Can He₂H⁴⁺ as an evenly spaced chain hold together at any size?

Nuclei 1–3, of charges 2, 1, 2, are fixed on the z axis at 0, a and 2a. An electron in ℝ³, at distances r₁, r₂, r₃ from them, has H = −½Δ − 2/r₁ − 1/r₂ − 2/r₃ in atomic units. Does its ground energy E(a), plus the nuclear repulsion, ever fall below He⁺'s −2? If the charges are multiplied by t, below which t* does some size fall under the scaled atom's −2t²?

Bounds are rounded outwards (lower ones down, upper ones up), with coefficients of −1/a² rounded up and sizes after "up to" rounded down. The gap comes from the printed bounds.

The point group D∞h makes the sites within {1,3} equivalent. The repulsion is u/a with u = 4/1 + 4/2 = 6. So He₂H⁴⁺ can be bound only where B = a(−2 − E) exceeds u.

Large a. For any vector field F, ‖∇ψ + Fψ‖² ≥ 0 shows that E is above the least value of W = potential + ½div F − ½F². Take F radial, of size Z(1 − r²/(0.5a)²), within 0.5a of each nucleus Z, and zero elsewhere. There the other charges Z′, at distances xa, attract by at most Φ/a + Gr/a², with Φ = Σ Z′/x and G = Σ Z′/(x(x − 0.5)). So W ≥ −Z²/2 − Φ/a − Gr/a² + (Z²r²/2 − 2Zr)/(0.5a)². Minimizing over r leaves −Z²/2 − Φ/a − (2 + 0.25G/Z)²/(0.5a²). Outside, W is harmonic, and it jumps up on leaving a sphere, so it is no lower. With exact distances and Φ and G rounded up, E is above the least of these:
site 1: Φ = 1/1 + 2/2 ≈ 2 and G = 1/(1×0.5) + 2/(2×1.5) ≈ 2.67, giving −2 − 2/a − 10.9/a²;
site 2: Φ = 4/1 ≈ 4 and G = 4/(1×0.5) ≈ 8, giving −0.5 − 4/a − 32/a².

Small a. E rises with a (Lieb–Simon) from the united atom's −12.5, so B ≤ u up to a = 6/10.5 ≥ 0.57. Birman–Schwinger floors carry that on. They keep 4 shells of Sturmians a site, and overstate the attraction by giving all later shells the next one's strength, 1/5:
E(0.57) ≥ −6.09 covers a ≤ 6/4.09, so up to 1.4.
E(1.4) ≥ −3.84 covers a ≤ 6/1.84, so up to 3.2.
E(3.2) ≥ −3.39 covers a ≤ 6/1.39, so up to 4.3.
From 4.3 on, the large-a formula gives B ≤ 5.0 ≤ 6. So no size of this He₂H⁴⁺ is bound. With 1, 2 and 3 shells the steps only get to 1.4, 2.3 and 3.3. It takes 3 steps with 4 shells (50 ms) and 3 steps with 6 shells (70 ms).

Charges times t, at size a/t, have t² times the energy and t³ times the repulsion, so t* = sup B/u. (Below it the cluster beats one atom and bare nuclei, though it may still break up in other ways.) The floors below use 20 shells, or where starred Neumann bracketing with a sphere around each nucleus. Between rows E rises, and a²E lies above its chord, being a minimum of functions linear in a. That gives a ceiling on B throughout the stretch from the row before. The last column, from Gaussians, is uncertified.
a | E ≥ | B ≤ | B ≤, throughout | B ≈
0.25 | −8.723 | 1.69 | 2.19 | 1.68
0.5 | −6.465 | 2.24 | 2.24 | 2.23
0.75 | −5.211 | 2.41 | 2.42 | 2.41
1 | −4.422 | 2.43 | 2.46 | 2.42
1.25 | −3.889 | 2.37 | 2.43 | 2.36
1.5 | −3.516 | 2.28 | 2.37 | 2.27
2 | −3.065 | 2.13 | 2.29 | 2.11
2.5 | −2.830 | 2.08 | 2.17 | 2.04
3 | −2.691 | 2.08 | 2.12 | 2.02
4 | −2.532 | 2.13 | 2.25 | 2.01
5 | −2.444 | 2.22 | 2.30 | 2.00
6 | −2.392 | 2.36 | 2.40 | 2.00
7.5 | −2.347 | 2.61 | 2.68 | 2.00
10 | −2.269* | 2.69 | 3.01 | 2.00
12.5 | −2.205* | 2.57 | 2.91 | 2.00
Beyond 12.5, the large-a formula gives B ≤ 2.88. At a = 1 a Sturmian trial function has E ≤ −4.417, so B reaches 2.41. The ceiling 3.01 comes from 7.5 ≤ a ≤ 10, where B is really about 2.00. So 2.41/6 ≤ t* ≤ 3.01/6, or t* is in [0.401, 0.502], a gap of 25% of the lower end.